Magnetization steps of spins 1/2 on a polyhedron of 6 triangles and 6 quadrilaterals

All 11 sites have spin s = 1/2. H = Σ J Sᵢ·Sⱼ over 21 bonds:
J = 1 on the path 1–2–…–11, 1–5, 1–10, 2–4, 2–9, 3–7, 3–9, 4–6, 5–11, 6–11, 8–10, 8–11
Bound the lowest energy E(S) of each total spin. With M the total Sᶻ, which M are provably the ground state's in H − hM?

Bounds on E(S) are rounded outwards (lower ones down, upper ones up), and the largest ε is rounded up. Gaps, steps and percentages come from the printed numbers.

The polarized state has E(11/2) = 21×0.25 = 5.25. A magnon Σ uᵢS⁻ᵢ lowers this by ε if εuᵢ = Σⱼ J sⱼ(uᵢ − uⱼ). Here Σⱼ J sⱼ is 1.5 on {1,7} and 2 on {2…6,8,9,10,11}, which leads to ε(ε − 1)³(ε − 5/2)⁴(ε − 3)(ε² − 5ε + 11/2) = 0. The largest ε is the top root of ε² − 5ε + 11/2, just under 3.3661. Magnons are bosons whose hard cores and SᶻSᶻ repulsion (J > 0) only raise the energy, so E(11/2 − k) ≥ 5.25 − 3.3661k, and ε is the saturation field.

For S = 5/2, split H − (63/22)M into solvable pieces and their symmetry images, whose minima add up to a lower bound. S(A) sums the spins on the sites A, and a ⊗ b → c gives the sizes of two spins and of their sum. M′ is a piece's own M:
  (6/11) S₁·S₂ − (6/11)M′ is least at 1/2 ⊗ 1/2 → 0: (6/11)×(−3/4) − (6/11)×0 = −9/22; likewise S₁·S₅, S₁·S₁₀, S₃·S₇, S₆·S₇ and S₇·S₈
  (1/11) S₂·S(1,4) − (3/22)M′ is least at 1/2 ⊗ 1 → 1/2: (1/11)×(−1) − (3/22)×(1/2) = −7/44 [12 images]
  (1/4) S(2,3,4)² − (3/4)M′ is least at spin 1/2: (1/4)×(3/4) − (3/4)×(1/2) = −3/16; likewise S(2,3,9)², S(4,5,6)², S(5,6,11)², S(8,9,10)² and S(8,10,11)²
  (3/22) S(1,4)·S(2,5) − (3/22)M′ is least at 1 ⊗ 1 → 0: (3/22)×(−2) − (3/22)×0 = −3/11 [6 images]
  (3/11) S(2,3)·S(4,9) − (3/11)M′ is least at 1 ⊗ 1 → 0: (3/11)×(−2) − (3/11)×0 = −6/11; likewise S(4,11)·S(5,6) and S(8,10)·S(9,11)
Bonds in several pieces get their full J: 6/11 + 2×3/22 + 2×1/11 = 1 on 1–2; 2×1/2 = 1 on 2–3; 1/2 + 3/11 + 3/22 + 1/11 = 1 on 2–4 (and bonds equivalent by symmetry). The pieces' fields total 3×6/11 + 9×3/22 = 63/22 on 1, 7; 2×3/4 + 6/11 + 3/11 + 4×3/22 = 63/22 on 2, 3, 5, 6, 8, 10; 2×3/4 + 2×3/11 + 6×3/22 = 63/22 on 4, 9, 11. Subtract the squares' s(s+1) terms, 27/8. The sum is −6×9/22 − 12×7/44 − 6×3/16 − 6×3/11 − 3×6/11 − 27/8 = −267/22, so at M = S, E(S) ≥ −267/22 + (63/22)S.

A moment bound minimizes ⟨H⟩ requiring only ⟨O†O⟩ ≥ 0 for spin polynomials O of a given degree (at degree 3, scalars and vectors on connected sites), and that S² acts as S(S+1) in the moments used. From degree 2 it also uses two facts about a sector's lowest state: ⟨[H, Sᵢ·Sⱼ×Sₖ]⟩ = 0, and ⟨[O, [H, O]]⟩ ≥ 0 for O = Σ c Sᵢ·Sⱼ. At S = 5/2 the sizes are 10 (<0.1 s), 116 (0.1 s) and 558 (0.4 s) moments. Certified bounds on E(S), with the pieces retuned for each S:
S | multiplets | magnons ≥ | pieces ≥ | degree 1 ≥ | degree 2 ≥ | degree 3 ≥ | trial ≤
9/2 | 10 | 1.883 | 1.750 | −4.172 | 1.883 | 1.883 | 1.884
7/2 | 44 | −1.483 | −1.750 | −6.838 | −1.118 | −1.043 | −1.037
5/2 | 110 | −4.849 | −4.978 | −8.902 | −3.478 | −3.400 | −3.366
3/2 | 165 | −8.215 | −6.750 | −10.371 | −5.133 | −5.071 | −5.018
1/2 | 132 | −11.581 | −7.000 | −11.251 | −6.110 | −6.074 | −6.067

Relative to the spectrum's width, about 5.25 + 6.067 = 11.317, the worst gaps to the trial energies are 49% for magnons (at S = 1/2), 15% for pieces (at S = 3/2), 54% for degree 1 (at S = 9/2), 1.0% for degree 2 (at S = 3/2) and 0.47% for degree 3 (at S = 3/2).

M = S is lowest wherever its trial energy − hS is below the lower bound − hS′ of every other spin S′. That proves these steps below saturation:
  M = 1/2 between h = 0 and −5.071 + 6.067 = 0.996
  M = 3/2 between h = −5.018 + 6.074 = 1.056 and −3.4 + 5.018 = 1.618
  M = 5/2 between h = −3.366 + 5.071 = 1.705 and −1.043 + 3.366 = 2.323
  M = 7/2 between h = −1.037 + 3.4 = 2.363 and 1.883 + 1.037 = 2.92
  M = 9/2 between h = 1.884 + 1.043 = 2.927 and 5.25 − 1.884 = 3.366
The widest of these, at 1/11 of the full M, spans 30% of the saturation field.